A moment hierarchy for spins 1 on a 21-site fragment of the simple cubic lattice

All 21 sites have spin s = 1. H = Σ J Sᵢ·Sⱼ over 30 bonds:
J = 1 on 1–2, 1–4, 1–13, 2–3, 2–5, 2–14, 3–6, 3–15, 4–5, 5–6, 5–16, 7–8, 7–10, 8–9, 8–11, 8–18, 9–12, 10–11, 10–19, 11–12, 11–20, 12–21, 13–14, 14–15, 14–16, 16–17, 17–18, 18–20, 19–20, 20–21
It has 1.0×10¹⁰ states and 32 site symmetries. Enclose its ground-state energy E₀.

Bounds are rounded outwards (lower ones down, upper ones up). Gaps and percentages come from the printed bounds.

Luttinger–Tisza. As a matrix, J + diag(μ) ⪰ 0 for μ = 3 on {1,3,10,12,16,18}, 4 on {2,5,8,11,14,20} and 2 on {4,6,7,9,13,15,17,19,21}. Then H + ½Σ μSᵢ² is a sum of squares, and E₀ ≥ −½Σ μ s(s+1) = −½(6×3×2 + 6×4×2 + 9×2×2) ≥ −60.000. With s² instead, unentangled states have ⟨H⟩ ≥ −30.000.

Or split H into solvable pieces and their symmetry images, and add up the minima. S(A) sums the spins on the sites A:
  S₅·S(2,4,6,16) ≥ −1×(4 + 1) = −5; likewise S₈·S(7,9,11,18), S₁₄·S(2,13,15,16) and S₂₀·S(11,18,19,21)
  S₁·S(2,4,13) ≥ −1×(3 + 1) = −4; likewise S₃·S(2,6,15), S₁₀·S(7,11,19) and S₁₂·S(9,11,21)
  S₁₇·S(16,18) ≥ −1×(2 + 1) = −3
So E₀ ≥ −4×5 − 4×4 − 3 = −39. Luttinger–Tisza's optimum would make S₅·S(2,4,6,16) ≈ −8.0, below its minimum.

Matrix-product states of spin 3 keeping 10, 30, 100 and 300 multiplets (7 s) certify E₀ ≤ −37.098, −37.279, −37.290 and −37.290. From below, minimize ⟨H⟩ over moments that obey ⟨O†O⟩ ≥ 0 for O in a growing span of operators, and two commutator conditions that any ground state meets. Quadratics are Sᵢ·Sⱼ, Sᵢ×Sⱼ and the symmetric traceless tensors SᵢᵃSⱼᵇ (also with i = j). Gaps are relative to the best trial energy, −37.290:
  the identity and the 21 spins, which is Luttinger–Tisza with the best μ (37 moments, <0.1 s): E₀ ≥ −60.000, gap 61%
  + quadratics on the 30 bonds (279 moments, 0.2 s): E₀ ≥ −38.733, gap 3.9%
  + quadratics on 73 pairs within distance 2 (836 moments, 0.7 s): E₀ ≥ −37.742, gap 1.2%
  + quadratics on all 210 pairs (1910 moments, 5 s): E₀ ≥ −37.535, gap 0.66%
  + ⟨[H, Sᵢ·Sⱼ×Sₖ]⟩ = 0 (1910 moments, 6 s): E₀ ≥ −37.521, gap 0.62%
  + ⟨[O†, [H, O]]⟩ ≥ 0 (1910 moments, 17 s): E₀ ≥ −37.483, gap 0.52%
  + Sᵢ(Sⱼ·Sₖ) and Sᵢ·Sⱼ×Sₖ on connected sites (4397 moments, 44 s): E₀ ≥ −37.334, gap 0.12%
So −1.7779 ≤ E₀/21 ≤ −1.7757. Entanglement gains at least −30 + 37.29 = 7.29, and the enclosure's width, 0.044, is 0.60% of that.

The quadratics gain 22.465 in reaching −37.535. That bound falls to −39.092 (7% of the gain lost) without Sᵢ·Sⱼ, falls to −45.371 (35% of the gain lost) without Sᵢ×Sⱼ and barely changes without the tensors.

Uncertified mean ⟨Sᵢ·Sⱼ⟩ in the last relaxation (trial state in brackets), for 48 of the 210 pairs:
  distance 1: −1.178 (−1.177) on 4 pairs like 1–2, −1.345 (−1.345) on 8 pairs like 1–4, −1.159 (−1.157) on 4 pairs like 2–5, −1.254 (−1.253) on 8 pairs like 4–5, −1.126 (−1.126) on 4 pairs like 5–16, −1.343 (−1.336) on 2 pairs like 16–17
  distance 2: 0.799 (0.801) on 2 pairs like 1–3
  distance 3: −0.839 (−0.843) on 8 pairs like 1–6
  distance 4: 0.672 (0.673) on 4 pairs like 1–17
  distance 5: −0.569 (−0.569) on 4 pairs like 1–18
The pieces' gap of 4.6% arises as the trial state's unrounded correlations give S₅·S(2,4,6,16) ≈ −4.79 against −5, S₁·S(2,4,13) ≈ −3.87 against −4 and S₁₇·S(16,18) ≈ −2.67 against −3.

With ⟨H⟩ at most the trial energy, quadratics and commutators certify that in any ground state ⟨Sᵢ·Sⱼ⟩, averaged over the 4 pairs like 5–16, is in [−1.201, −1.014], below the unentangled limit −1. Likewise 6.1 ≤ S(S+1) ≤ 14.3, so the total spin is 3. As no loop is frustrated, Lieb–Mattis agrees.